When does the parabolic well first bind in four dimensions, ℓ = 0? Pointwise and averaged bounds

Take H = −∇² − g v(r) (ħ = 1, mass ½) in the continuum in four dimensions, with v(r) = 1 − r² for r < 1 and v = 0 beyond. Bound states with ℓ = 0 appear at g = g₁, g₂, …. Write the radial function at zero energy as f, and bound g₁ by iterating from f₀ = 1. Compare the start 1 − r⁴/3, and the case of ℓ = 1.

Bounds are rounded outwards (lower ones down, upper ones up), and Temple's parameter ρ is rounded down. Errors and gaps come from the printed numbers.

Let h = Gf be the bounded solution of −h″ − 3h′/r = v f on r ≤ 1 with h′(1) = −2h(1), which joins on to the radial function 1/r² outside. G has a positive kernel and eigenvalues 1/gⱼ, so g₁ lies between the extremes of f/Gf for any positive f (Collatz–Wielandt). Put fₙ₊₁ = Gfₙ.

v f₀ = 1 − r²
f₁ = 1/8 − r²/8 + r⁴/24
f₀/f₁ has its minimum 1/(1/8) = 8 at r = 0, and has its maximum 1/(1/24) = 24 at r = 1. Indeed f₀ − 8f₁ = r²(3 − r²)/3 ≥ 0.
v f₁ = 1/8 − r²/4 + r⁴/6 − r⁶/24
f₂ = 13/1152 − r²/64 + r⁴/96 − r⁶/288 + r⁸/1920
f₁/f₂ has its minimum (1/8)/(13/1152) = 144/13 ≈ 11.077 at r = 0, and has its maximum (1/24)/(1/320) = 40/3 ≈ 13.333 at r = 1.
v f₂ = 13/1152 − 31r²/1152 + 5r⁴/192 − r⁶/72 + 23r⁸/5760 − r¹⁰/1920
f₃ = 3/3200 − 13r²/9216 + 31r⁴/27648 − 5r⁶/9216 + r⁸/5760 − 23r¹⁰/691200 + r¹²/322560
f₂/f₃ has its minimum (13/1152)/(3/3200) = 325/27 ≈ 12.037 at r = 0, and has its maximum (1/320)/(241/967680) = 3024/241 ≈ 12.548 at r = 1. Then f₄ is found in the same way, but not written out.

G is symmetric, so aᵢ₊ⱼ = ∫₀¹ r³ v fᵢ fⱼ dr depends only on i + j, and each aₖ/aₖ₊₁ is a Rayleigh quotient above g₁.
a₀ = 1/4 − 1/6 = 1/12 ≈ 0.08333333
a₁ = 1/32 − 1/24 + 1/48 − 1/240 = 1/160 = 0.00625, a₀/a₁ = 40/3 ≈ 13.33333
a₂ = 13/4608 − 31/6912 + 5/1536 − 1/720 + 23/69120 − 1/26880 = 241/483840 ≈ 0.0004980985, a₁/a₂ = 3024/241 ≈ 12.54772
a₃ = 233/5806080 ≈ 0.00004013035, a₂/a₃ = 2892/233 ≈ 12.41202
a₄ ≈ 3.240414×10⁻⁶, a₃/a₄ = 18453600/1490077 ≈ 12.38433

Temple's inequality needs a number ρ ≤ g₂. Here Tr G = ∫₀¹ r v dr/2 = 1/8 = 0.125, so g₁ ≤ a₁/a₂ ≤ 12.55 gives g₂ ≥ 1/(1/8 − 1/12.55) ≥ 22. With ρ = 22, g₁ ≥ (ρaₖ₊₁ − aₖ)/(ρaₖ₊₂ − aₖ₊₁) if the numerator is positive, and k = 0 gives about 0.0541667/0.00470817. The row for fₙ gives the extremes of fₙ₋₁/fₙ, and then Temple's lower and Rayleigh's upper bound from the unrounded moments up to a₂ₙ, each pair with its relative gap.

iterate | least ratio | greatest | gap/g₁ | Temple | Rayleigh | gap/g₁
f₁ | 8.0 | 24.0 | 129% | 11.50 | 12.55 | 8.5%
f₂ | 11.0 | 13.34 | 19% | 12.348 | 12.3844 | 0.29%
f₃ | 12.03 | 12.55 | 4.2% | 12.3753 | 12.37705 | 0.014%
f₄ | 12.294 | 12.413 | 0.96% | 12.376611 | 12.376695 | 0.00068%

A validated node count gives 12.3766758 < g₁ < 12.3766759, and g₂ ≈ 55.52. Measured from the middle of that interval, the last step divided the least ratio's error by 4.2 and Rayleigh's by 20. Knowing g₂ ≥ 55.5 would raise Temple's bound at f₂ to 12.37637, and cut its error from 0.23% to 0.0025%.

Starting instead from f₀ = 1 − r⁴/3:
v f₀ = 1 − r² − r⁴/3 + r⁶/3
f₁ = 17/144 − r²/8 + r⁴/24 + r⁶/144 − r⁸/240
f₀/f₁ has its minimum 1/(17/144) = 144/17 ≈ 8.4706 at r = 0, and has its maximum (2/3)/(3/80) = 160/9 ≈ 17.778 at r = 1. Indeed f₀ − (144/17)f₁ = r²(270 − 175r² − 15r⁴ + 9r⁶)/255 ≥ 0.
v f₁ = 17/144 − 35r²/144 + r⁴/6 − 5r⁶/144 − r⁸/90 + r¹⁰/240
f₂ = 67/6400 − 17r²/1152 + 35r⁴/3456 − r⁶/288 + r⁸/2304 + r¹⁰/10800 − r¹²/40320
f₁/f₂ has its minimum (17/144)/(67/6400) = 6800/603 ≈ 11.277 at r = 0, and has its maximum (3/80)/(347/120960) = 4536/347 ≈ 13.072 at r = 1.
a₀ = 1/4 − 1/6 − 1/12 + 1/15 + 1/108 − 1/126 = 257/3780 ≈ 0.06798942
a₁ = 17/576 − 35/864 + 55/3456 + 1/216 − 1/180 + 17/15120 + 1/4320 − 1/12960 = 1913/362880 ≈ 0.005271715, a₀/a₁ = 24672/1913 ≈ 12.89702
a₂ ≈ 0.0004224082, a₁/a₂ ≈ 12.48014
So a₁/a₂ gives g₁ ≤ 12.49, an error of 0.92% instead of 1.4%, and f₁/f₂ lies between 11.2 and 13.08, a gap of 15% instead of 19%.

For ℓ = 1, the radial function is r f, −h″ − 5h′/r = v f with h′(1) = −4h(1), and aᵢ₊ⱼ = ∫₀¹ r⁵ v fᵢ fⱼ dr. From f₀ = 1:
v f₀ = 1 − r²
f₁ = 1/16 − r²/12 + r⁴/32
f₀/f₁ has its minimum 1/(1/16) = 16 at r = 0, and has its maximum 1/(1/96) = 96 at r = 1. Indeed f₀ − 16f₁ = r²(8 − 3r²)/6 ≥ 0.
v f₁ = 1/16 − 7r²/48 + 11r⁴/96 − r⁶/32
f₂ = 23/9216 − r²/192 + 7r⁴/1536 − 11r⁶/5760 + r⁸/3072
f₁/f₂ has its minimum (1/16)/(23/9216) = 576/23 ≈ 25.043 at r = 0, and has its maximum (1/96)/(1/3840) = 40 at r = 1.
a₀ = 1/6 − 1/8 = 1/24 ≈ 0.04166667
a₁ = 1/96 − 7/384 + 11/960 − 1/384 = 1/960 ≈ 0.001041667, a₀/a₁ = 40
a₂ = 23/55296 − 71/73728 + 1/1024 − 149/276480 + 103/645120 − 1/49152 = 463/15482880 ≈ 0.00002990400, a₁/a₂ = 16128/463 ≈ 34.83369
a₃ = 331/371589120 ≈ 8.907688×10⁻⁷, a₂/a₃ = 11112/331 ≈ 33.57100
a₄ ≈ 2.684112×10⁻⁸, a₃/a₄ = 52430400/1579861 ≈ 33.18672
Tr G² = 5/4608 ≈ 0.0010851 and g₁ ≤ a₁/a₂ ≤ 34.84 allow ρ = 61.8. Temple's quotient at f₂ is about 0.0000251455/(7.68013×10⁻⁷), so the moments give 32.74 ≤ g₁ ≤ 33.19, while f₁/f₂ lies between 25.0 and 40.0. These gaps are 1.4% and 45% of the node count's g₁ ≈ 32.99.